Is the ground state in a magnetic field rotationally symmetric?

(a) A particle in the plane has H = −∇² − BL + B²r²/4 + v, with L its angular momentum, B = 3 and v = r⁶/4 − 8r². Let E(m) be its lowest energy with L = m. Without a field the ground state has m = 0. Prove or refute that it still has.
(b) As in (a), with v = r⁶/2 − 8r².

Bounds are rounded outwards (lower ones down, upper ones up). Differences and percentages come from the rounded numbers as printed.

(a) For ψ = rᵐe^(imθ)f(r) with m ≥ 0, f is a radial function in 2m + 2 dimensions with V = v + B²r²/4 − mB, and E(−m) = E(m) + 2mB.

For m = 4, V = r⁶/4 − 23r²/4 − 12. Take f = φ = r⁴ e^(−3r²/2), so that f′/φ = 4/r − 3r. Averaging over the normalized φ², ⟨rⁿ⁺²⟩/⟨rⁿ⟩ = (n + 18)/6, so ⟨1/r²⟩ = 3/8, ⟨r²⟩ = 3 and ⟨r⁶⟩ = 110/3. Then
  kinetic = ⟨9r² − 24 + 16/r²⟩ = 27 − 24 + 6 = 9
  potential = ⟨r⁶/4 − 23r²/4 − 12⟩ = 55/6 − 69/4 − 12 = −241/12
and E(4) ≤ 9 − 241/12 = −133/12 < −11.08.

For m = 0, V = r⁶/4 − 23r²/4. For real W(r), integrating ‖ψ′ + Wψ‖² by parts gives H = A†A + U, with A = d/dr + W and U = V + div W − W², where div W = W′ + W/r (it is enough to treat ψ that vanish near r = 0). As A†A ≥ 0, E(0) ≥ inf U, and a number lies under U if the difference can be written with no negative term. With W = ar³, U = (1/4 − a²)r⁶ + (4a − 23/4)r², and inf U is largest near a = 0.241. For W = r³/4,
  div W = r² and W² = r⁶/16
  U = 3r⁶/16 − 19r²/4
  U + 37/4 = 3r⁶/16 − 19r²/4 + 37/4 = (r² − 3)²(3r²/16 + 47/64) + (25/64)(r² − 13/5)² ≥ 0
so E(0) ≥ −37/4 = −9.25.

So the claim is false. Uncertified, the levels for m = 0 to 5 are −6.348, −8.743, −10.244, −11.041, −11.252 and −10.954. The proved E(0) − E(4) ≥ −9.25 + 11.08 = 1.83 is 37% of the numerical difference.

(b) For m = 2, V = r⁶/2 − 23r²/4 − 6. Take f = φ = r³ e^(−3r²/2), so that f′/φ = 3/r − 3r. Averaging over the normalized φ², ⟨rⁿ⁺²⟩/⟨rⁿ⟩ = (n + 12)/6, so ⟨1/r²⟩ = 3/5, ⟨r²⟩ = 2 and ⟨r⁶⟩ = 112/9. Then
  kinetic = ⟨9r² − 18 + 9/r²⟩ = 18 − 18 + 27/5 = 27/5
  potential = ⟨r⁶/2 − 23r²/4 − 6⟩ = 56/9 − 23/2 − 6 = −203/18
and E(2) ≤ 27/5 − 203/18 = −529/90 < −5.87.

For m = 0, V = r⁶/2 − 23r²/4. With W = ar³, U = (1/2 − a²)r⁶ + (4a − 23/4)r², and inf U is largest near a = 0.452. For W = r³/2,
  div W = 2r² and W² = r⁶/4
  U = r⁶/4 − 15r²/4
  U + 28/5 = r⁶/4 − 15r²/4 + 28/5 = (r² − 7/3)²(r²/4 + 2/21) + (15/14)(r² − 98/45)² ≥ 0
so E(0) ≥ −28/5 = −5.6.

So the claim is false. Uncertified, the levels for m = 0 to 4 are −3.500, −5.398, −6.177, −6.133 and −5.412. The proved E(0) − E(2) ≥ −5.6 + 5.87 = 0.27 is 10% of the numerical difference.